Densest packings on the stretched triangular lattice that avoid given separations

The infinite stretched triangular lattice consists of the integer points (x, y) with x + y even, with metric R² = x² + 5y². Each site has an occupation n = 0 or 1. Pairs fall into symmetry classes, and no two particles may form a pair of an excluded class.

class | R² | example | pairs per site
3 | 14 | (0,0) to (3,1) | 2
4 | 16 | (0,0) to (4,0) | 1
5 | 20 | (0,0) to (0,2) | 1
7 | 30 | (0,0) to (5,1) | 2
8′ | 36 | (0,0) to (6,0) | 1

Bound the greatest density θ of this hard-core gas, over all configurations, when the excluded classes are {3, 4, 5}, {3, 4, 5, 7} or {3, 4, 5, 7, 8′}.

An inequality that holds in every state of a small cluster can be averaged over all the cluster's symmetry images. That makes it a linear constraint on θ = ⟨n⟩ in any configuration, periodic or not. Below, a, b, c, … are the values on a cluster's sites, in order, and brackets give the classes of their pairs.

Excluding {3, 4, 5}.
On the pair a (0,0), b (3,1) [excluded], ⟨(1−a)(1−b)⟩ = 1 − 2θ ≥ 0. Hence θ ≤ 1/2.
On the triangle a (0,0), b (3,1), c (0,2) [all pairs excluded], only one particle fits, so 1 − 3θ ≥ 0. Hence θ ≤ 1/3.
With particles only where x − y ≡ 0 mod 3 (3-site cell), θ = 1/3 is attained.

Excluding {3, 4, 5, 7}.
On a (−1,−1), b (1,−1), c (3,−1), d (−2,0), e (0,0), f (2,0), g (4,0), k (−3,1), l (−1,1), m (1,1), o (3,1), p (5,1), r (−2,2), s (0,2), t (2,2), u (4,2), v (−1,3), w (1,3), β (3,3), add these lines, whose means follow the arrows:
  3(b + w) + 2(k + p) − 3(a + c + v + β) − 4m − 5(d + g + l + o + r + u) − 6(e + f + s + t) → −60θ
  2(de + fg + rs + tu) − 2(ab + bc + vw + wβ) → 0, in a further class 1, with R² = 4
  ae + cf + em + fm + ms + mt + sv + tβ − (be + bf + dk + gp + kr + pu + sw + tw) → 0, in a further class 2, with R² = 6
  ds + er + fu + gt − (ak + cp + kv + pβ) → 0, in a further class 6, with R² = 24
  2(dt + eu + fr + gs) − 2(bk + bp + kw + pw) → 0, in a further class 8, with R² = 36
  dg + ru − (ko + lp) → 0, in a further class 8′, with R² = 36
  at + cs + eβ + fv − (br + bu + dw + gw) → 0, in a further class 10, with R² = 54
Over 1,083 allowed states the least sum is −16, so 4 − 15θ ≥ 0. Hence θ ≤ 4/15.
With particles only where x − y ≡ 0 mod 8 (4-site cell), θ = 1/4, which is 1/60 short.

Excluding {3, 4, 5, 7, 8′}.
On the rhombus a (0,0), b (−3,1), c (3,1), d (0,2) [all pairs excluded], only one particle fits, so 1 − 4θ ≥ 0. Hence θ ≤ 1/4.
With the same packing, θ = 1/4 is attained.

excluded classes | sites in the largest cluster that the bound uses | upper bound | packing's density | gap relative to that density
{3, 4, 5} | 3 | 1/3 | 1/3 | 0
{3, 4, 5, 7} | 19 | 4/15 | 1/4 | 6.7%
{3, 4, 5, 7, 8′} | 4 | 1/4 | 1/4 | 0